A moment bootstrap for the Hubbard model on the honeycomb lattice at n = 1

Spin-½ electrons move on an infinite two-dimensional lattice with sites A and B in each cell. Each cell's bonds, with the far end's cell offset in brackets, are A–B, B–A(1,0), B–A(0,1). Each site has three bonds.

  H = −Σ_bonds t T_ij + Σ_sites (U/2) q_i²,

with T_ij = Σ_σ (c†_iσ c_jσ + h.c.) and q_i = n_i − 1. Here t = 1 and U = 4. There is n = 1 electron per site, and e is the ground-state energy per site. Which families of operators raise the lower bound on e most?

Bounds on e are rounded outwards (lower ones down, upper ones up). Gaps and percentages come from the rounded bounds.

For any operators O_a, the matrix ⟨O_a† O_b⟩ is positive semidefinite. The expectation values (moments) of a ground state averaged over the symmetries of H, particle–hole included, obey this. So the least energy of all symmetric moments that do, and that have the given density, is a lower bound, which a sum of squares certifies. Sites are named by position, so B10 is site B of cell (1,0). The equation of motion
  [c↑(A11), H] = −[c↑(B01) + c↑(B10) + c↑(B11)] + 4(n↓(A11) − ½) c↑(A11)
suggests which O to try.

Positive density matrices on single bonds, kept throughout, give e ≥ −2.1623. At that optimum the amplitudes g = ⟨c†_i↑ c_j↑⟩ around a site have Σg² = 3 × 0.4743² ≈ 0.675, above Pauli's limit ⟨n↑⟩(1 − ⟨n↑⟩) = 0.500 × 0.500 ≈ 0.250. Operators are taken from windows: those of radius 0 to 3, counted in bonds, around the sites A00 B00 A01 hold 3, 8, 17 and 28 sites. Taking as O every c_i and c†_i in the largest window gives −1.4367. That optimum has Σg² = 3 × 0.2647² ≈ 0.210. The site is empty, spin up, spin down or doubly occupied with probabilities 0.038, 0.462, 0.462 and 0.038, for which Cauchy–Schwarz allows 0.462(√0.038 + √0.038)² ≈ 0.070, so no state has these moments. Adding b_iσ = (2n_i,−σ − 1)c_iσ gives −0.9121. With windows of radius 0, 1, 2 and 3 this bound is −1.3453, −0.9364, −0.9171 and −0.9121.

Upper bounds come from trial states. Uncorrelated sites, filled at random so as to minimize just the on-site terms, have energy 0. A Hartree–Fock state (local spins up to 0.34, hardly any net spin) gives e ≤ −0.6738. Separate strips holding 11/12 of the bonds, in matrix-product states of bond dimension 120, give e ≤ −0.6890. A gap is the distance from a lower bound to −0.6890, relative to the energy 0.6890 gained over the uncorrelated sites.

Each round now tries every remaining family and keeps the best. One-site operators fill the window of radius 3, and the others that of radius 2, which has 19 bonds. Here a pair i, j is a bond; a triple i, j, k is any three connected sites; l is two bonds from i; S is the spin. Adjoints and all spin components are included. The 4-site ρ is the density matrix of the sites A00 B00 A01 A10. A ground state also has ⟨[H, O]⟩ = 0, which is tried for number-conserving O of low degree whose equation needs no new moments. Trials above a size limit were skipped. Each entry is the rise of the rounded lower bound, in percent of the distance 0.2231 from −0.9121 to the upper bound, and 0 stands for anything under 0.05.
family | new moments at first | round 1 | round 2 | round 3 | round 4 | round 5 | round 6
{n_i, n_i², S_i, c†_i c_j} | 125 | 0 | 0 | 0 | 0 | 0.3 | 0.3
{c_i c_i, c_i c_j} | 45 | 0 | 0 | 0 | 0 | 0 | 0
q_i c_j | 62 | 10.0 | 0.5 | 0.3 | 0.4 | 0.5 | not tried
S_i c_j | 84 | 27.3 | kept | kept | kept | kept | kept
c†_i c_j c_j | 62 | 2.2 | 0.1 | 0.1 | 0.2 | 0.7 | kept
S_i b_j | 84 | 13.3 | 4.9 | kept | kept | kept | kept
q_i b_j | 62 | 6.0 | 0.4 | 0 | 0 | 0 | not tried
c†_i c_j c_k | 716 | 4.2 | not tried | not tried | not tried | not tried | not tried
c_i c_j c_k | 85 | 0 | 0 | 0 | 0 | 0 | 0
c†_i c_l | 158 | 0 | 0 | 0 | 0 | 0 | 0
c_i c_l | 82 | 0 | 0 | 0 | 0 | 0 | 0
S_i c_l | 186 | 8.1 | 4.4 | 6.1 | kept | kept | kept
4-site ρ | 105 | 6.8 | 0.7 | 1.4 | 0.4 | kept | kept
⟨[H, O]⟩ = 0 | 0 | 0 | 0 | 0 | 0 | 0 | 0
Most of what q_i c_j offered in round 1 is also supplied by S_i c_j.

In the ladder each row adds to those above it. The last columns are some uncertified means at one optimum. Sums and limits use their unrounded values.
added | moments | largest matrix | seconds for this solve alone | lower bound | gap | q_i² | T_ij | S_i·S_j | Σg² | its Cauchy–Schwarz limit
bonds only | 7 | 4 | <0.1 | −2.1623 | 214% | 0.342 | 1.897 | −0.494 | 0.675 | 0.225
c_i | 16 | 28 | <0.1 | −1.4367 | 109% | 0.076 | 1.059 | −0.693 | 0.210 | 0.070
b_i | 37 | 56 | <0.1 | −0.9121 | 32% | 0.215 | 0.894 | −0.408 | 0.150 | 0.169
S_i c_j | 121 | 94 | 0.2 | −0.8513 | 24% | 0.252 | 0.903 | −0.230 | 0.153 | 0.188
S_i b_j | 268 | 132 | 0.5 | −0.8403 | 22% | 0.260 | 0.907 | −0.230 | 0.154 | 0.193
S_i c_l | 676 | 194 | 4 | −0.8266 | 20% | 0.264 | 0.904 | −0.225 | 0.153 | 0.194
4-site ρ | 768 | 194 | 3 | −0.8256 | 20% | 0.265 | 0.904 | −0.222 | 0.153 | 0.195
c†_i c_j c_j | 946 | 232 | 4 | −0.8241 | 20% | 0.266 | 0.904 | −0.220 | 0.153 | 0.195
{n_i, n_i², S_i, c†_i c_j} | 1060 | 232 | 4 | −0.8235 | 20% | 0.266 | 0.903 | −0.220 | 0.153 | 0.195
A spin with three neighbours has Σ_j S_i·S_j ≥ −1.25. In the row 'b_i', a site holds a spin with probability 0.785, which allows −0.981, yet the sum is −1.224. The later rows respect this to 0.01.

From the bound −0.8235 after round 6, leaving out c_i costs 0.0618; b_i costs 0.0239; S_i c_l costs 0.0122; S_i b_j costs 0.0111; S_i c_j costs 0.0110; 4-site ρ costs 0.0026; c†_i c_j c_j costs 0.0015; {n_i, n_i², S_i, c†_i c_j} costs 0.0006.

The gap 0.1345 of the best bound splits among the terms of H by the difference of their uncertified means:
term | coefficient per site | mean in the bound | in the best trial state | part of the gap
q_i² | 2 | 0.26561 | 0.23683 | −0.0576
T_ij | −1.5 | 0.90313 | 0.77516 | 0.1920
These approximate parts add up to 0.1344.

Result: −0.8235 ≤ e ≤ −0.6890, a gap of 20%. The best mean-field energy found, −0.6738, is too high by 0.0152 to 0.1497.